The low levels of Be₂H⁸⁺ as an evenly spaced chain

Nuclei 1–3, of charges 4, 1, 4, are fixed on the z axis at 0, 0.8 and 1.6. An electron in ℝ³, at distances r₁, r₂, r₃ from them, has H = −½Δ − 4/r₁ − 1/r₂ − 4/r₃ in atomic units. Which levels lie below −3.92, and in what order?

Bounds are rounded outwards (lower ones down, upper ones up). Gaps come from the printed bounds.

The point group D∞h makes the sites within {1,3} equivalent. Sectors with axial angular momentum 0, 1, 2 are σ, π, δ, and g or u is the parity; πu and πg are 2-fold. The second level of σg is called 2σg. One s orbital on each of the 3 sites spans 2×σg and σu, and the 9 p orbitals span σg, 2×σu, 2×πu and πg.

The table gives the distances Rᵢⱼ and, from their unrounded values, the potential of the other charges Zⱼ and ⟨H⟩ (rounded up) in each nucleus's own 1s orbital.
site | to 1 | to 2 | to 3 | Σ Zⱼ/Rᵢⱼ | 1s energy
1 | 0 | 0.8 | 1.6 | 3.75 | −11.7
2 | 0.8 | 0 | 0.8 | 10.0 | −6.86

By Birman–Schwinger, the levels below −(2.8)²/2 are as many as the eigenvalues above 2.8 of Σ ZᵢPᵢₙ/n, where Zᵢ is site i's charge and Pᵢₙ projects on its shell n of Sturmians (hydrogen orbitals with exponent 2.8) in the inner product of −½Δ + 3.92. Past shell N, replacing 1/n by 0 can only lower that count, and by 1/(N+1) only raise it. The larger count is finite once 9/(N+1) < 2.8, from N = 3 on. Interval arithmetic gives these numbers of levels in each sector, and of states in all:
N | σg | σu | πu | πg | others | states | time
2 | ≥2 | ≥1 | ≥0 | ≥0 | ≥0 | ≥3 | 9 ms
3 | 2–4 | 1–3 | 1 | 0–1 | 0 | 5–11 | 30 ms
4 | 3 | 1–3 | 1 | 0–1 | 0 | 6–10 | 30 ms
6 | 3 | 2 | 1 | 1 | 0 | 9 | 40 ms
Once angular momentum 3 has no level, the centrifugal term empties all higher ones. So exactly 9 states, not counting spin, lie below −3.92.

Moving the exponent from 2.8 until a count changes encloses each level E.
level | N=4 (80 ms) | N=8 (90 ms) | N=20 (0.7 s) | functions | last gap/(−E)
1σg | [−13.2, −10.6] | [−12.23, −11.74] | [−12.046, −11.995] | 320 | 0.4%
2σg | [−7.40, −5.41] | [−6.91, −6.59] | [−6.791, −6.758] | 320 | 0.5%
3σg | [−5.03, −4.19] | [−4.73, −4.58] | [−4.669, −4.653] | 320 | 0.3%
1σu | [−13.0, −9.8] | [−11.89, −11.29] | [−11.670, −11.607] | 310 | 0.5%
2σu | [−4.83, −3.31] | [−4.36, −4.14] | [−4.267, −4.246] | 310 | 0.5%
1πu | [−5.79, −5.40] | [−5.686, −5.656] | [−5.6783, −5.6771] | 290 | 0.02%
1πg | [−4.75, −3.63] | [−4.474, −4.399] | [−4.4535, −4.4507] | 280 | 0.06%
Of 17 pairs of levels in different sectors, these columns order 12, 16 and 17. N = 20 proves 1σg < 1σu < 2σg < 1πu < 3σg < 1πg < 2σu.

The first excitation, to 1σu, costs between 0.325 and 0.439.

With all lengths times 2, N = 20 gives 1σg in [−9.97, −9.76], 1σu in [−9.96, −9.76], 2σg in [−5.115, −5.094], 1πu in [−3.9618, −3.9559], 3σg in [−3.507, −3.456], 1πg in [−3.730, −3.719] and 2σu in [−3.933, −3.880]. So on the way 3σg crosses 1πg, 3σg crosses 2σu and 1πg crosses 2σu.